Quantum Max Cut on a graph with 7 vertices and 12 edges

On 7 qubits, hᵢⱼ = (1 − SWAPᵢⱼ)/2 projects on a singlet. Bound the top eigenvalue λ of Σ hᵢⱼ over the 12 edges 1–2, 1–7, 2–3, 3–4, 3–5, 3–6, 3–7, 4–5, 4–7, 5–6, 5–7, 6–7.

Bounds are rounded outwards (lower ones down, upper ones up). Percentages come from the printed bounds, and the share of λ that the matching achieves is rounded down.

Any state's score bounds λ from below. A maximum cut, {1,3,4,6} | {2,5,7}, misses 3–4, 3–6, 5–7, and scores 9/2 as a product state. Singlets on the matching 1–7, 3–6, 4–5 leave 1/4 on the other edges, and score 3 + 9/4 = 5.25.

From above, a star of d edges has Σh ≤ (d+1)/2, so the positive parts of 2⟨h⟩ − 1 form a fractional matching. Its dual, yᵢ + yⱼ ≥ 1 with y = 1/2 on every vertex, gives λ ≤ (12 + 3.5)/2 = 7.75.

Squares of Hermitian operators are nonnegative, and expand by h² = h and {hᵢⱼ, hᵢₖ} = (hᵢⱼ + hᵢₖ − hⱼₖ)/2. Images are under the 4 symmetries generated by (4 6) and (1 2)(3 7).
  (7 − 4h₁₂ − 5h₁₇)² = 49 − 30h₁₂ − 35h₁₇ − 10h₂₇, weight 3, 2 images
  (2 − (h₃₄ + h₄₅ + h₄₇))² = 4 − 2(h₃₄ + h₄₅ + h₄₇) − 0.5(h₃₅ + h₃₇ + h₅₇), weight 12, 2 images
  (8 − 3(h₃₅ + h₅₇) − 5(h₄₅ + h₅₆))² = 64 − 19.5(h₃₅ + h₅₇) − 27.5(h₄₅ + h₅₆) − 7.5(h₃₄ + h₃₆ + h₄₇ + h₆₇) − 4.5h₃₇ − 12.5h₄₆, weight 4
  (6 − 2(h₁₇ + h₃₇ + h₅₇) − 3(h₄₇ + h₆₇))² = 36 − 10(h₁₇ + h₃₇ + h₅₇) − 13.5(h₄₇ + h₆₇) − 2(h₁₃ + h₁₅ + h₃₅) − 3(h₁₄ + h₁₆ + h₃₄ + h₃₆ + h₄₅ + h₅₆) − 4.5h₄₆, weight 8, 2 images
The weighted sum is ≥ 0, with constant 2×3×49 + 2×12×4 + 4×64 + 2×8×36 = 1222. Dropping non-edges, each coefficient of −h should reach 186:
  1–2: 2×3×30 = 180, short by 6
  1–7, 2–3: 3×35 + 8×10 = 185, short by 1 each
  3–4, 3–6, 4–7, 6–7: 12×2 + 4×7.5 + 8×3 + 8×13.5 = 186
  3–5, 5–7: 2×12×0.5 + 4×19.5 + 8×2 + 8×10 = 186
  3–7: 2×12×0.5 + 4×4.5 + 2×8×10 = 190
  4–5, 5–6: 12×2 + 4×27.5 + 2×8×3 = 182, short by 4 each
Since h ≤ 1, λ ≤ (1222 + 16)/186 < 6.6560.

Diagonalization certifies 6.08870 ≤ λ ≤ 6.08871. Measured from the lower end, the stars are 27% off and these squares 9.3%. At level k of a hierarchy, a semidefinite program finds the best sum of squares of degree-k polynomials in Paulis or swaps:
  Pauli level 1 (10 moments): λ ≤ 7.7783, 28% off
  swap level 1 (47 moments): λ ≤ 6.2280, 2.3% off
  Pauli level 2 (47 moments): λ ≤ 6.1537, 1.1% off
  swap level 2 (81 moments, 0.4 s): λ ≤ 6.08871, <0.001% off

Uncertified ⟨h⟩ at swap level 1 (in brackets, the top eigenstate), for one edge of each symmetry class: 0.71 (0.64) on 1–2, 0.73 (0.79) on 1–7, 0.43 (0.32) on 3–4, 0.19 (0.21) on 3–5, 0.51 (0.64) on 3–7, 0.73 (0.75) on 4–5. The relaxation puts 7.709 on the 21 pairs within {1…7}, where a total spin ≥ 1/2 allows (7 − 1)(7 + 3)/8 = 7.5. That constraint alone gives 6.1454, closing 59% of the gap. Summed before rounding, the relaxation puts 4.061 on 3–4, 3–5, 3–6, 3–7, 4–5, 4–7, 5–6, 5–7, 6–7, whose top eigenvalue is ≈ 4.000. That constraint alone gives 6.2205, closing 5% of the gap.

Total spin 7/2 scores 0. For each lower total spin S, the top eigenvalue, and its bound from swap level 1 with ⟨hS²⟩ = S(S+1)⟨h⟩ imposed:
  S = 5/2, irrep [6,1], dimension 7 − 1 = 6: x/2 ≈ 3.151, where x² − 9x + 17 = 0; bound 3.152
  S = 3/2, irrep [5,2], dimension 21 − 7 = 14: x/2 ≈ 5.145, where x³ − 18x² + 91x − 120 = 0; bound 5.186
  S = 1/2, irrep [4,3], dimension 35 − 21 = 14: x/2 ≈ 6.089, where x³ − 29x² + 274x − 842 = 0; bound 6.145
Only S = 1/2 has a bound reaching λ.

By the printed squares alone, the matching achieves 5.25/6.6560 ≥ 78.8% of λ.